The order of 3 forms of C₆H₇BO, by two-sided energy bounds

A. 2-Borylphenol, C₆H₇BO, is the planar ring C(OH)–C(BH₂)–CH–CH–CH–CH, numbered 1 to 6 in that order, with O7 on C1 and B8 on C2. The ring atoms lie on a circle in the yz plane, with z pointing from its centre to C1 and numbers increasing from +z towards +y, and outside bonds are radial (120° angles within substituents, O–H turned towards the next ring atom). It has C1–C2 = 1.44, C2–C3 = 1.42, C3–C4 = 1.39, C4–C5 = 1.40, C5–C6 = 1.39, C6–C1 = 1.40, C1–O7 = 1.33, C2–B8 = 1.53, O–H = 0.97, B–H = 1.19 and C–H = 1.09 Å. Its state is the lowest ¹A′ in Cs, from π₁² π₂² π₃² π₄².
B. 3-Borylphenol, C₆H₇BO, is the planar ring C(OH)–CH–C(BH₂)–CH–CH–CH, numbered 1 to 6 in that order, with O7 on C1 and B8 on C3. The ring atoms lie on a circle in the yz plane, with z pointing from its centre to C1 and numbers increasing from +z towards +y, and outside bonds are radial (120° angles within substituents, O–H turned towards the next ring atom). It has C1–C2 = 1.41, C2–C3 = 1.41, C3–C4 = 1.41, C4–C5 = 1.40, C5–C6 = 1.40, C6–C1 = 1.40, C1–O7 = 1.35, C3–B8 = 1.54, O–H = 0.97, C–H = 1.09 and B–H = 1.19 Å. Its state is the lowest ¹A′ in Cs, from π₁² π₂² π₃² π₄².
C. 4-Borylphenol, C₆H₇BO, is the planar ring C(OH)–CH–CH–C(BH₂)–CH–CH, numbered 1 to 6 in that order, with O7 on C1 and B8 on C4. The ring atoms lie on a circle in the yz plane, with z pointing from its centre to C1 and numbers increasing from +z towards +y, and outside bonds are radial (120° angles within substituents, O–H turned towards the next ring atom). It has C1–C2 = 1.41, C2–C3 = 1.39, C3–C4 = 1.42, C4–C5 = 1.42, C5–C6 = 1.39, C6–C1 = 1.40, C1–O7 = 1.34, C4–B8 = 1.54, O–H = 0.97, C–H = 1.09 and B–H = 1.19 Å. Its state is the lowest ¹A′ in Cs, from π₁² π₂² π₃² π₄².

At each geometry Ĥ is the Coulomb Hamiltonian of 8 π electrons (48 more are frozen) in 8 orbitals: the highest occupied π orbitals of restricted Hartree–Fock in cc-pVDZ, and the virtual combinations that complete the STO-3G π space by largest overlap. Its rounded integrals define a finite-basis problem, not the continuum one. Bound the energy differences, in mEh, from k Lanczos steps on each Hartree–Fock (HF) determinant. Bounds are rounded outwards. Widths are taken from the printed bounds; other table entries, intermediate steps and diagnostics use unrounded values.

As exceptions, Ritz differences, bounds on differences and percentages based on them come from bounds that are already rounded. The percentage after “at least” is rounded down.

Count each spectrum from its own HF energy (−330.844 Eh for A), so that the first Lanczos element is a₁ = 0. Later diagonal elements are a_k, and off-diagonal ones b_k. β is the second level rounded down, proved by an untimed Cholesky factorization of the whole matrix with its lowest state lifted. Percentages are the largest uncertified weights of excitations.
form | HF energy | states | second level | β | largest part of b₁² | b₁ | a₂ | b₂
A | 0 | 1764 | 57% π₄ → π₅ | 155 | 8.6% π₄² → π₆² | 224.25 | 898.33 | 410.34
B | 4.23589 | 1764 | 46% π₄ → π₅ | 158 | 9.5% π₃ π₄ → π₅ π₆ | 226.58 | 872.59 | 409.56
C | −0.31531 | 1764 | 42% π₃ → π₅ | 168 | 12% π₃² → π₆² | 224.17 | 894.21 | 409.05

The lowest Ritz value U is an upper bound, and Temple's U − σ²/(β − U) a lower one. Lehmann's, the best from the same moments, is the lowest level after adding the diagonal element that makes β an eigenvalue. Take k = 2. For C, U = 894.21/2 − √(894.21²/4 + 224.17²) ≈ −53.05, with the residual σ = 409.05×53.05/√(224.17² + 53.05²) = 94.20, so Temple gives −53.05 − 94.20²/221.05 ≈ −93.2. Lehmann's extra element is 168 + 409.05²/(894.21 − 168 + 224.17²/168) = 331.2, which gives −86.6. For A, U = 898.33/2 − √(898.33²/4 + 224.25²) ≈ −52.87, with the residual σ = 410.34×52.87/√(224.25² + 52.87²) = 94.16, so Temple gives −52.87 − 94.16²/207.87 ≈ −95.6. Lehmann's extra element is 155 + 410.34²/(898.33 − 155 + 224.25²/155) = 312.7, which gives −88.7.

To enclose the difference between A and C (uncertified, 0.4683), start from that of the HF energies, add a bound on the first one's correlation energy, and subtract the opposite bound on the second's. The correlation energies shown use Lehmann's bound:
k | ms | correlation, C | correlation, A | Ritz difference (no bound) | Temple | Lehmann | width/difference
1 | 4 | [−299.2, 0] | [−324.5, 0] | 0.3 | [−324.2, 299.6] | [−324.2, 299.6] | 1300
2 | 7 | [−86.6, −53.0] | [−88.7, −52.8] | 0.5 | [−42.3, 40.8] | [−35.4, 34.2] | 150
3 | 10 | [−68.5, −60.4] | [−68.9, −60.2] | 0.52 | [−12.1, 12.3] | [−8.2, 8.7] | 36
4 | 13 | [−64.4, −62.2] | [−64.4, −62.0] | 0.52 | [−3.0, 3.8] | [−1.9, 2.8] | 10
6 | 17 | [−63.02, −62.82] | [−62.89, −62.67] | 0.47 | [0.10, 0.80] | [0.24, 0.67] | 0.92
8 | 21 | [−62.935, −62.899] | [−62.784, −62.748] | 0.47 | [0.385, 0.559] | [0.430, 0.503] | 0.16
10 | 25 | [−62.921, −62.913] | [−62.767, −62.761] | 0.47 | [0.453, 0.486] | [0.461, 0.476] | 0.032
12 | 30 | [−62.918, −62.915] | [−62.765, −62.763] | 0.47 | [0.464, 0.472] | [0.465, 0.471] | 0.013

Against the uncertified −62.92 and −62.76, the printed upper bounds at k = 4 are off by 0.72 and 0.76, which cancel to 0.04 in their difference. In the enclosure they add, along with Lehmann's 1.48 and 1.64, to 4.6 before its own rounding. The first row to prove that A lies above C is k = 6. Correlation within this space raises the difference by at least 47%.

form | largest weights (uncertified) | correlation, k = 12 | above C | kJ/mol | CCSD(T), kJ/mol
A | 91% RHF and 1.1% π₃ π₄ → π₅ π₆ | [−62.765, −62.763] | [0.465, 0.471] | [1.22, 1.24] | −4.1
B | 91% RHF and 1.1% π₃ π₄ → π₅ π₆ | [−65.643, −65.642] | [1.823, 1.828] | [4.78, 4.80] | 7.7
C | 91% RHF and 1.5% π₃² → π₆² | [−62.918, −62.915] | 0 | 0 | 0

The last column, uncertified, correlates the valence electrons in all of cc-pVDZ. It reverses A and C, an effect of the small space that the bounds do not cover.